When does a star of 5 + 3 relativistic bosons with masses 1 and 4 collapse?

In the 3D continuum, H = Σ √(pᵢ² + mᵢ²) − GΣ mᵢmⱼ/rᵢⱼ, with ħ = c = 1. The bosons are 5 of mass 1 (A) and 3 of mass 4 (B). Bound G*, the coupling beyond which H has no lower bound.

Final and intermediate bounds are rounded outwards (lower ones down, upper ones up), with each t rounded up. Gaps come from the printed bounds.

1. Sharing out the pairs. By Kato's inequality, √(p² + m²) ≥ |p| ≥ 2/(πr) about any point. Split each pair's attraction between its two ends, and call a particle's total its load. Then H ≥ 0 if G times every load is at most 2/π. In units of G, the strengths total 10 for AA, 48 for BB and 60 for AB.
Split evenly, each A carries (10 + 0.5·60)/5 = 8 and B carries (48 + 0.5·60)/3 = 26. So G* ≥ 2/(π·26) ≥ 0.02448.
If A takes all of AB, each A carries (10 + 60)/5 = 14 and B carries (48)/3 = 16. So G* ≥ 2/(π·16) ≥ 0.03978.

2. A collapsing state. √(p² + m²) ≤ |p| + m, and e^(−ar) has ⟨|p|⟩ = 8a/(3π). Clouds from e^(−ar) and e^(−br) have ⟨1/r₁₂⟩ = ab(a² + 3ab + b²)/(a + b)³, which is 5a/8 at a = b. Put A in e^(−λr) and B in e^(−4λr). The kinetic energy is at most the rest mass plus 136λ/(3π). The attraction is Gλ times 10·5·1/8 + 48·5·4/8 + 60·4·(1² + 3·4 + 4²)/5³ = 181.93. If that wins, ⟨H⟩ → −∞ as λ grows, so G* ≤ 136/(3π·181.93) ≤ 0.07932.

Result: 0.03978 ≤ G* ≤ 0.07932. Relative to the upper bound, 0.07932, the gaps are 69.1% (even split) and 49.8% (tuned split).

Below collapse, use √(p² + m²) ≥ t|p| + m√(1 − t²) with t ≥ πG·load/2, so that t|p| cancels each load. From above, ⟨√(p² + m²)⟩ ≤ √(⟨p²⟩ + m²). At G = 0.02, t = 0.440, 0.503 puts the lowest energy above 5·√(1 − 0.440²) + 12·√(1 − 0.503²) ≥ 14.861. Step 2's state at λ = 0.22 puts it below 5·√(0.22² + 1²) + 3·√(0.88² + 4²) − 0.02·0.22·181.93 ≤ 16.607, against the rest mass 17.

Second case. The bosons are 5 of mass 1 (A) and 3 of mass 6 (B).

1. Sharing out the pairs. In units of G, the strengths total 10 for AA, 108 for BB and 90 for AB.
Split evenly, each A carries (10 + 0.5·90)/5 = 11 and B carries (108 + 0.5·90)/3 = 51. So G* ≥ 2/(π·51) ≥ 0.01248.
If A takes all of AB, each A carries (10 + 90)/5 = 20 and B carries (108)/3 = 36. So G* ≥ 2/(π·36) ≥ 0.01768.

2. A collapsing state. Put A in a state so wide that only its rest mass counts and B in e^(−λr). The kinetic energy is at most the rest mass plus 24λ/(3π). The attraction is Gλ times 108·5·1/8 = 67.5. If that wins, ⟨H⟩ → −∞ as λ grows, so G* ≤ 24/(3π·67.5) ≤ 0.03773.

Result: 0.01768 ≤ G* ≤ 0.03773. Relative to the upper bound, 0.03773, the gaps are 66.9% (even split) and 53.1% (tuned split).

At G = 0.01, t = 0.315, 0.566 puts the lowest energy above 5·√(1 − 0.315²) + 18·√(1 − 0.566²) ≥ 19.584. Step 2's state at λ = 1.4 puts it below 5 + 3·√(1.4² + 6²) − 0.01·1.4·67.5 ≤ 22.539, against the rest mass 23.

Third case. The bosons are 5 of mass 3 (A) and 3 of mass 10 (B).

1. Sharing out the pairs. In units of G, the strengths total 90 for AA, 300 for BB and 450 for AB.
Split evenly, each A carries (90 + 0.5·450)/5 = 63 and B carries (300 + 0.5·450)/3 = 175. So G* ≥ 2/(π·175) ≥ 0.003637.
If A takes 0.97 of AB, each A carries (90 + 0.97·450)/5 = 105.3 and B carries (300 + 0.03·450)/3 = 104.5. So G* ≥ 2/(π·105.3) ≥ 0.006045.

2. A collapsing state. Put A in e^(−2λr) and B in e^(−5λr). The kinetic energy is at most the rest mass plus 200λ/(3π). The attraction is Gλ times 90·5·2/8 + 300·5·5/8 + 450·2·5·(2² + 3·2·5 + 5²)/7³ ≥ 1824.0. If that wins, ⟨H⟩ → −∞ as λ grows, so G* ≤ 200/(3π·1824.0) ≤ 0.011635.

Result: 0.006045 ≤ G* ≤ 0.011635. Relative to the upper bound, 0.011635, the gaps are 68.7% (even split) and 48.0% (tuned split).

At G = 0.004, t = 0.662, 0.657 puts the lowest energy above 15·√(1 − 0.662²) + 30·√(1 − 0.657²) ≥ 33.85. Step 2's state at λ = 0.54 puts it below 5·√(1.08² + 3²) + 3·√(2.7² + 10²) − 0.004·0.54·1824.0 ≤ 43.08, against the rest mass 45.